Temple's bound by hand for the lowest Pᵉ level of charges −2, −1, +6 with masses 4, 1, 20

Particles 1, 2 and 3 have charges −2, −1, +6 and masses 4, 1, 20, and move in continuous space. With ħ = 1,
H = p₁²/8 + p₂²/2 + p₃²/40 − 12/r₁ − 6/r₂ + 2/r₁₂,
where r₁ and r₂ are measured from particle 3 and p₃ = −p₁ − p₂.
The Pᵉ sector has L = 1 and even parity. It has no s orbitals, so its continuum starts at E∞ = −60, the 2p energy of the pair (1, 3), whose reduced mass is 10/3. Enclose its lowest level E₁ with a single exponential, relative to the binding energy B = E∞ − E₁.

Bounds are rounded outwards (lower ones down, upper ones up). Gaps and the final percentages come from the printed numbers.

Removing the recoil. Particle 3's kinetic energy and a share of particle 1's attraction form a hydrogenic problem, with no s wave in this sector, so p₃²/40 − 2/r₁ ≥ −20 × 2²/8. That leaves an atom with a fixed centre:
H ≥ H′ = p₁²/8 + p₂²/2 − 10/r₁ − 6/r₂ + 2/r₁₂ − 10

The next level. Removing the positive term 2/r₁₂ lowers the first levels to −64.5 (2p2p), −62 (2p3p), −61.125 (2p4p) and −60.72 (2p5p). On 2p2p, 2p3p and 2p4p, r₁₂ has the matrix D ≈ [0.84443, −0.29223, −0.12188; −0.29223, 2.0883, −0.62538; −0.12188, −0.62538, 3.8361], and by Cauchy–Schwarz 1/r₁₂ is at least the operator that is D⁻¹ on them and 0 elsewhere (Bazley's projection). Adding 2D⁻¹ to their energies gives [−61.97322, 0.39701, 0.14500; 0.39701, −60.93075, 0.18693; 0.14500, 0.18693, −60.56856], with eigenvalues −62.1112, −60.9322 and −60.4291. 2p5p and the higher states stay put, so, rounding down, E₂ ≥ −60.933. With no level in between, (H − E₁)(H + 60.933) ≥ 0, which is Temple's E₁ ≥ ⟨H⟩ − σ²/(−60.933 − ⟨H⟩) for a state with ⟨H⟩ < −60.933 and variance σ².

An uncorrelated function. Take φ = A exp(−20r₁ − r₂), with wⱼ = xⱼ + iyⱼ, A = w₁z₂ − z₁w₂ and θᵢ the angle at particle i:
Hφ/φ = −60.525 − 3.9/r₂ + 2/r₁₂ − cos θ₃.
Here ⟨1/r₂⟩ = 0.5, ⟨1/r₁₂⟩ ≈ 0.49877 and ⟨cos θ₃⟩ = 0, so ⟨H⟩ ≈ −60.5250 − 1.9500 + 0.9975 = −61.4775, which rounds up to −61.477. Also ⟨1/r₁₂²⟩ ≈ 0.33093, ⟨1/r₂²⟩ = 1/3, ⟨1/(r₂r₁₂)⟩ ≈ 0.33116, ⟨cos² θ₃⟩ = 0.2 and ⟨cos θ₃/r₁₂⟩ ≈ 0.0081781. The covariances of 1/r₂, 1/r₁₂ and cos θ₃ are
[0.083333, 0.081775, 0; 0.081775, 0.082158, 0.0081781; 0, 0.0081781, 0.20000].
Weighted by the coefficients in Hφ/φ, the diagonal gives 1.2675 + 0.3286 + 0.2000 and the cross terms −1.3084, so σ² ≈ 0.4877. Subtracting 0.4877/0.544 gives −62.374 ≤ E₁ ≤ −61.477.

A correlated function. Take φ = A exp(−20r₁ − r₂ − 0.15r₁₂):
Hφ/φ ≈ −60.5391 − 3.9/r₂ + 2.375/r₁₂ − 0.75 cos θ₁ − 0.15 cos θ₂ − cos θ₃.
Here ⟨1/r₂⟩ ≈ 0.574756, ⟨1/r₁₂⟩ ≈ 0.573374, ⟨cos θ₁⟩ ≈ 0.0498374, ⟨cos θ₂⟩ ≈ 0.996749 and ⟨cos θ₃⟩ ≈ 0.00747562, so ⟨H⟩ ≈ −60.5391 − 2.2415 + 1.3618 − 0.0374 − 0.1495 − 0.0075 = −61.6132, which rounds up to −61.613. The covariances of 1/r₂, 1/r₁₂, cos θ₁, cos θ₂ and cos θ₃ are
[0.109944, 0.107568, 0.0107568, −0.00171379, −1.28534e-5; 0.107568, 0.108457, −8.46547e-5, −0.00169309, 0.0107568; 0.0107568, −8.46547e-5, 0.199701, −1.69309e-4, −0.198730; −0.00171379, −0.00169309, −1.69309e-4, 7.57961e-5, −1.71379e-4; −1.28534e-5, 0.0107568, −0.198730, −1.71379e-4, 0.200055].
Weighted by the coefficients in Hφ/φ, the diagonal gives 1.6722 + 0.6118 + 0.1123 + 0.000002 + 0.2001 and the cross terms −2.2796, so σ² ≈ 0.3168. Subtracting 0.3168/0.68 gives −62.079 ≤ E₁ ≤ −61.613.

For scale, a separate calculation with 111 Hylleraas terms gives −61.9327907 ≤ E₁ ≤ −61.9327852, whose upper end gives B ≈ 1.93. These are several choices of exp(−αr₁ − βr₂ + γr₁₂), some tuned on a coarse grid:
choice | α, β, γ | E₁ ≤ | σ² | E₁ ≥ | gap/B
hydrogenic | 20, 20/7, 0 | −61.482 | 3.41 | −67.70 | 3.2
tuned for ⟨H⟩ at γ = 0 | 20, 2, 0 | −61.919 | 0.6465 | −62.575 | 0.34
tuned for Temple at γ = 0 | 20, 1, 0 | −61.477 | 0.4877 | −62.374 | 0.46
tuned for ⟨H⟩ | 20, 1.8, −0.15 | −61.929 | 0.1983 | −62.129 | 0.10
tuned for Temple | 20, 1, −0.15 | −61.613 | 0.3168 | −62.079 | 0.24
exact cusps | 20, 20/7, 0.8 | −61.744 | 9.19 | −73.1 | 5.9

One more term, ψ = (1 + t f) A exp(−20r₁ − r₂ − 0.15r₁₂), with t chosen for the lower bound:
f | t | E₁ ≤ | σ² | E₁ ≥ | gap/B
r₁r₂ cos θ₃ | 0.011 | −61.613 | 0.312 | −62.072 | 0.24
r₂² | 0.031 | −61.509 | 0.3204 | −62.066 | 0.29
The table leaves out f = r₁₂, r₁₂², (r₁ − r₂)², r₁r₂, r₁, r₂ and (r₁₂ − r₂), each of which removes under 3% of the lower bound's error. For f = r₂², in Lehmann's form, E₁ ≥ −60.933 + ‖(H + 60.933)ψ‖²/⟨ψ|H + 60.933|ψ⟩ ≈ −60.933 − (0.7794 + 4.178t + 10.86t²)/(0.6802 + 4.214t + 1.173t²), which at t = 0.031 is at least −62.066.

Measured from −61.9327852, that function's upper bound is 22% of B higher and its lower bound 6.9% lower, against 130% without repulsion. Bazley's small matrix itself gives E₁ ≥ −62.112, which is 9.3% lower.